Density-matrix conditions for a square antiprism in the Hubbard model

The eight sites have one orbital each, and the 16 bonds are 1–2–…–8, 1–3, 1–7, 1–8, 2–4, 2–8, 3–5, 4–6, 5–7 and 6–8. The Hamiltonian is H = −t Σ hᵢⱼ + U Σ nᵢ↑nᵢ↓, where hᵢⱼ = Σσ (c†ᵢσ cⱼσ + h.c.) hops along a bond. Here t = 1 and U = 2, so energies are in units of t.

We bound E₀, the lowest energy of this finite lattice model with eight electrons and any spin, by minimizing ⟨H⟩ under conditions that every two-electron density matrix obeys. The dual solutions are verified in interval arithmetic.

Bounds are rounded outwards (lower ones down, upper ones up). Gaps, gains and their percentages come from the printed numbers.

The one-electron levels are −4, −1.414 (twice), 0, 1.414 (twice) and 2 (twice), so eight free electrons close a shell below a gap of 1.414. The best determinant found gives E₀ ≤ −9.656 and a Lanczos vector of spin 0 over 4900 determinants gives E₀ ≤ −10.032, a correlation energy of 0.376.

Averaged over spin rotations and the 16 permutations of the sites that preserve H, the one- and two-electron density matrices have 100 distinct entries, which fix ⟨H⟩ and are tied by ⟨Σnᵢ⟩ = 8 and ⟨c†c(Σnᵢ − 8)⟩ = 0. Condition D asks for ⟨A†A⟩ ≥ 0 for every combination A of products cc, which gives blocks of 36 singlet and 28 triplet pairs. Alone, it lets all 28 electron pairs take the ground state of two electrons with the one-body terms divided by 7. That energy is at least −1.0491 for a singlet and −0.7735 for a triplet, so E₀ ≥ 28×(−1.0491) = −29.3748. This puts 7.51 electrons in one orbital.

Q does the same for c†c†, and G for c†c less a constant, with 64 charge and 64 spin operators. T1 and T2 ask for ⟨A†A + AA†⟩ ≥ 0 with A made of ccc or of c†cc, in which three-electron terms cancel; T2 has 512 spin-½ and 224 spin-3/2 operators. Symmetry splits the blocks further.

conditions | largest block | seconds | E₀ ≥ | gap/correlation energy
DQ | 12 | 0.08 | −10.952 | 245%
DG | 16 | 0.1 | −10.277 | 65%
DQG | 16 | 0.2 | −10.247 | 57%
DQG + T1 | 42 | 0.6 | −10.087 | 15%
DQG + T2 terms within a bond | 26 | 0.3 | −10.206 | 46%
DQG + T2 terms on any two sites | 44 | 0.3 | −10.146 | 30%
DQG + T1 + T2 | 128 | 4.1 | −10.065 | 8.8%

The optima found violate the missing conditions by these lowest eigenvalues, for A with a unit vector of coefficients over distinct products of spin orbitals.

optimum | Q (singlet, triplet) | G (charge, spin) | T1 (spin ½, 3/2) | T2 (spin ½, 3/2)
D | −2.8, −2.8 | −2.3, −23 | −2.9, −2.9 | −23, −23
DQ | imposed | −0.14, −0.17 | −0.068, −0.029 | −0.23, −0.20
DG | −0.026, −0.0033 | imposed | −0.025, −0.0081 | −0.041, −0.018
DQG | imposed | imposed | −0.024, −0.0044 | −0.043, −0.024
DQG + T1 | imposed | imposed | imposed | −0.0037, −0.0017

A most violated T2 operator at the DQG optimum has 0%, 34% and 66% of its weight on one, two and three sites. Of the 0.182 that T1 and T2 gain together, T1 alone brings 88% and T2 within bonds 23%. Taking one block out of DQG lowers its unrounded bound by 0.191 for G's spin block, 0.014 for G's charge block, 0.013 for D's singlets, 0.011 for Q's singlets and 0.004 for Q's triplets, and by under 0.001 for D's triplets. Some of the uncertified optimal moments compare with the symmetry-averaged trial state's as follows.

moment | DQ | DQG | all five | trial state
⟨n₁↑n₁↓⟩ | 0.121 | 0.178 | 0.199 | 0.204
⟨h₁₂⟩ | 0.669 | 0.683 | 0.694 | 0.695
⟨h₁₃⟩ | 0.942 | 0.953 | 0.962 | 0.967
⟨S₁·S₂⟩ | −0.103 | −0.056 | −0.050 | −0.049
⟨S₁·S₃⟩ | −0.219 | −0.123 | −0.120 | −0.118
natural occupation 3 | 1.942 | 1.955 | 1.966 | 1.970
natural occupation 4 | 1.936 | 1.927 | 1.930 | 1.943
natural occupation 5 | 0.058 | 0.054 | 0.043 | 0.036
natural occupation 6 | 0.058 | 0.054 | 0.043 | 0.036

As the electron number N varies, the first three rungs give these lower bounds.

N | best determinant | trial spin | E₀ ≤ | DQ | DG | DQG | last gap/correlation energy
4 | −10.078 | 1 | −10.185 | −10.399 | −10.238 | −10.228 | 40%
5 | −10.759 | 1/2 | −10.991 | −11.445 | −11.160 | −11.082 | 39%
6 | −11.406 | 0 | −11.748 | −12.367 | −11.812 | −11.797 | 14%
7 | −10.656 | 1/2 | −10.968 | −11.869 | −11.229 | −11.208 | 77%
8 | −9.656 | 0 | −10.032 | −10.952 | −10.277 | −10.247 | 57%
9 | −7.282 | 1/2 | −7.673 | −8.584 | −8.110 | −7.931 | 66%
10 | −4.828 | 1 | −5.166 | −5.836 | −5.653 | −5.365 | 59%